Where Temple's bound loses for ¹A₁g, ³E₁u and ¹E₁u in LiH₆⁷⁺ (centred hexagon, R = 1.5 bohr)

Two electrons move in the continuum around fixed nuclei: H(1), H(2), H(3), H(4), H(5) and H(6) go round a regular hexagon, at a distance R from Li at its centre, where R = 1.5. In atomic units Ĥ = h₁ + h₂ + 1/r₁₂, with h = −∇²/2 − 3/r_Li − 1/r_H(1) − 1/r_H(2) − 1/r_H(3) − 1/r_H(4) − 1/r_H(5) − 1/r_H(6). Energies omit the nuclear repulsion, 6·1/1.5 + 6·3/1.5 + 6·1/2.598 + 3·1/3 ≈ 19.309. The point group is D6h, with Li at (0, 0, 0) and H(1) at (1.50, 0, 0) and the others placed by symmetry. In each of the sectors ¹A₁g (totally symmetric), ³E₁u (transforming like x) and ¹E₁u, the levels are E₀ ≤ E₁ ≤ …, with each multiplet counted once. How is a trial function's residual spread over kinetic energy, and what does weighting it gain?

Bounds are rounded outwards (lower ones and ρ down, upper ones up), and gaps and percentages come from the printed numbers. Gaps, w and w·m are rounded up, and shares of ‖r‖² down.

Certified lower bounds on the levels of h include −8.506 (1a₁g), −5.138 (1e₁u), −4.821 (2a₁g), −3.173 (3a₁g), −3.020 (2e₁u) and −2.267 (3e₁u). Their sums bound the levels of Ĥ, as the repulsion is positive. Bazley's projection, 1/r₁₂ ≥ (Q r₁₂ Q)⁻¹ with Q spanned by the pairs of 33 orbitals, restores part of it:

sector | some low configurations without repulsion | Bazley's E₀ ≥ | Bazley's E₁ ≥
¹A₁g | (1a₁g)² −17.012, 1a₁g 2a₁g −13.327, 1a₁g 3a₁g −11.679 | −15.430 | −12.470
³E₁u | 1a₁g 1e₁u −13.644, 1a₁g 2e₁u −11.526, 1a₁g 3e₁u −10.773 | −12.884 | −10.959
¹E₁u | 1a₁g 1e₁u −13.644, 1a₁g 2e₁u −11.526, 1a₁g 3e₁u −10.773 | −12.788 | −10.905

For a normalized ψ of K symmetrized correlated Gaussians, λ = ⟨Ĥ⟩ is an upper bound and r = (Ĥ − λ)ψ is the residual. If λ < ρ ≤ E₁, then (Ĥ − E₀)(Ĥ − ρ) ≥ 0, which gives Temple's E₀ ≥ λ − ‖r‖²/(ρ − λ). Even with half its kinetic energy, h is certified to stay above −15.1. So with T the electrons' kinetic energy and any s > 0, Ĥ + c ≥ (T + s)/2 for c = 30.2 + s/2. Dividing the product by Ĥ + c discounts the residual's short wavelengths, and gives the weighted bound E₀ ≥ λ − μ(ρ + c)/(ρ − λ) for a certified μ ≥ 2⟨r|(T + s)⁻¹|r⟩. Both norms are rounded up far enough to cover the rounding of λ.

Both norms come from m(t) = ⟨r|exp(−tT)|r⟩, in which kinetic energies above about 1/t are damped: ‖r‖² = m(0), and μ must be at least 2∫exp(−st)m(t)dt over t > 0. That integrand is convex, so trapezoids overestimate it, and any μ ≥ Σ w·m will do. The weight w is exp(−st) times the lengths of the intervals beside t, with 2/s for the unbounded one. Each sector's first table has m for several bases, and that sum for the largest, all rounded up. Its second compares some smaller bases' gaps with their error, estimated by the height δ of their λ above the best one.

¹A₁g has ρ = −12.47, s = 10 and c = 35.2:

t | m, K = 4 | m, K = 16 | m, K = 64 | w | w·m
0 | 23.0 | 5.74 | 0.740 | 1.00×10⁻⁶ | 7.40×10⁻⁷
1×10⁻⁶ | not computed | not computed | 0.117 | 5.00×10⁻⁶ | 5.85×10⁻⁷
5×10⁻⁶ | not computed | not computed | 0.0340 | 1.90×10⁻⁵ | 6.46×10⁻⁷
2×10⁻⁵ | not computed | 2.13 | 0.0139 | 9.50×10⁻⁵ | 1.33×10⁻⁶
0.0001 | not computed | 0.760 | 0.00426 | 0.000480 | 2.05×10⁻⁶
0.0005 | 7.92 | 0.259 | 0.00125 | 0.00190 | 2.38×10⁻⁶
0.002 | 2.80 | 0.0905 | 0.000382 | 0.00932 | 3.57×10⁻⁶
0.01 | 0.718 | 0.0191 | 9.20×10⁻⁵ | 0.0435 | 4.01×10⁻⁶
0.05 | 0.134 | 0.00268 | 1.62×10⁻⁵ | 0.116 | 1.88×10⁻⁶
0.2 | 0.0242 | 0.000431 | 1.23×10⁻⁶ | 0.0474 | 5.84×10⁻⁸

The sum is at most 1.73×10⁻⁵. With μ = 1.73×10⁻⁵ and λ = −15.292526 the gap is 1.73×10⁻⁵·22.73/2.822526 ≤ 0.000140, against Temple's 0.740/2.822526 ≤ 0.263. So E₀ ∈ [−15.292666, −15.292526].

K | λ | δ | ‖r‖² | μ | Temple gap/δ | weighted gap/δ
1 | −14.518 | 0.775 | 40.4 | 1.17 | 25 | 17
2 | −15.099 | 0.194 | 35.9 | 0.363 | 70 | 16
4 | −15.243 | 0.0495 | 23.0 | 0.101 | 168 | 17
8 | −15.282 | 0.0105 | 12.9 | 0.0224 | 437 | 17
16 | −15.2911 | 0.00143 | 5.74 | 0.00319 | 1423 | 18

³E₁u has ρ = −10.959, s = 10 and c = 35.2:

t | m, K = 4 | m, K = 16 | m, K = 64 | w | w·m
0 | 16.1 | 4.60 | 0.800 | 5.00×10⁻⁶ | 4.00×10⁻⁶
5×10⁻⁶ | not computed | not computed | 0.0922 | 2.00×10⁻⁵ | 1.85×10⁻⁶
2×10⁻⁵ | not computed | not computed | 0.0397 | 9.50×10⁻⁵ | 3.78×10⁻⁶
0.0001 | not computed | 0.812 | 0.0137 | 0.000480 | 6.58×10⁻⁶
0.0005 | 6.72 | 0.228 | 0.00422 | 0.00190 | 8.02×10⁻⁶
0.002 | 2.52 | 0.0906 | 0.00163 | 0.00932 | 1.52×10⁻⁵
0.01 | 0.521 | 0.0248 | 0.000512 | 0.0435 | 2.23×10⁻⁵
0.05 | 0.163 | 0.00641 | 0.000106 | 0.116 | 1.23×10⁻⁵
0.2 | 0.0363 | 0.00120 | 1.07×10⁻⁵ | 0.0474 | 5.08×10⁻⁷

The sum is at most 7.46×10⁻⁵. With μ = 7.46×10⁻⁵ and λ = −12.867815 the gap is 7.46×10⁻⁵·24.241/1.908815 ≤ 0.000948, against Temple's 0.800/1.908815 ≤ 0.420. So E₀ ∈ [−12.868763, −12.867815].

K | λ | δ | ‖r‖² | μ | Temple gap/δ | weighted gap/δ
1 | −12.164 | 0.704 | 22.7 | 0.883 | 27 | 25
2 | −12.688 | 0.180 | 22.9 | 0.294 | 74 | 23
4 | −12.807 | 0.0608 | 16.1 | 0.0879 | 143 | 19
8 | −12.856 | 0.0118 | 9.14 | 0.0217 | 408 | 23
16 | −12.8658 | 0.00202 | 4.60 | 0.00401 | 1194 | 25

¹E₁u has ρ = −10.905, s = 10 and c = 35.2:

t | m, K = 4 | m, K = 16 | m, K = 64 | w | w·m
0 | 16.9 | 4.72 | 0.876 | 5.00×10⁻⁶ | 4.38×10⁻⁶
5×10⁻⁶ | not computed | not computed | 0.106 | 2.00×10⁻⁵ | 2.12×10⁻⁶
2×10⁻⁵ | not computed | not computed | 0.0443 | 9.50×10⁻⁵ | 4.21×10⁻⁶
0.0001 | not computed | 0.829 | 0.0171 | 0.000480 | 8.21×10⁻⁶
0.0005 | 7.03 | 0.274 | 0.00581 | 0.00190 | 1.11×10⁻⁵
0.002 | 2.63 | 0.129 | 0.00217 | 0.00932 | 2.03×10⁻⁵
0.01 | 0.533 | 0.0398 | 0.000652 | 0.0435 | 2.84×10⁻⁵
0.05 | 0.142 | 0.00958 | 0.000140 | 0.116 | 1.63×10⁻⁵
0.2 | 0.0278 | 0.00174 | 1.49×10⁻⁵ | 0.0474 | 7.07×10⁻⁷

The sum is at most 9.58×10⁻⁵. With μ = 9.58×10⁻⁵ and λ = −12.75049 the gap is 9.58×10⁻⁵·24.295/1.84549 ≤ 0.00127, against Temple's 0.876/1.84549 ≤ 0.475. So E₀ ∈ [−12.75176, −12.75049].

K | λ | δ | ‖r‖² | μ | Temple gap/δ | weighted gap/δ
1 | −12.035 | 0.715 | 24.7 | 0.927 | 31 | 28
2 | −12.570 | 0.180 | 24.1 | 0.301 | 80 | 24
4 | −12.697 | 0.0535 | 16.9 | 0.0876 | 176 | 22
8 | −12.736 | 0.0145 | 7.63 | 0.0261 | 287 | 24
16 | −12.7476 | 0.00289 | 4.72 | 0.00552 | 886 | 25

At most 2.72 m(t) of ‖r‖² can lie at kinetic energies T < 1/t, so the rest lies higher. That share is shown for the largest basis, using a lower bound on its ‖r‖². The table also gives the factors by which the error and the two norms fall as K grows, and the enclosure's width relative to the ionization energy (the ion's ground energy, from a separate trial function, less this level's upper bound: −8.505 + 15.292 = 6.787 for ¹A₁g, −8.505 + 12.867 = 4.362 for ³E₁u, −8.505 + 12.750 = 4.245 for ¹E₁u).

sector | share of ‖r‖² | K | δ falls by | μ by | ‖r‖² by | width | seconds for the largest basis
¹A₁g | 1 − 2.72·0.0340/0.738 ≥ 87% at T > 200000 | 4 → 16 | 35 | 32 | 4.0 | 0.0021% | 64
³E₁u | 1 − 2.72·0.0397/0.798 ≥ 86% at T > 50000 | 4 → 16 | 30 | 22 | 3.5 | 0.022% | 64
¹E₁u | 1 − 2.72·0.0443/0.874 ≥ 86% at T > 50000 | 4 → 16 | 19 | 16 | 3.6 | 0.030% | 63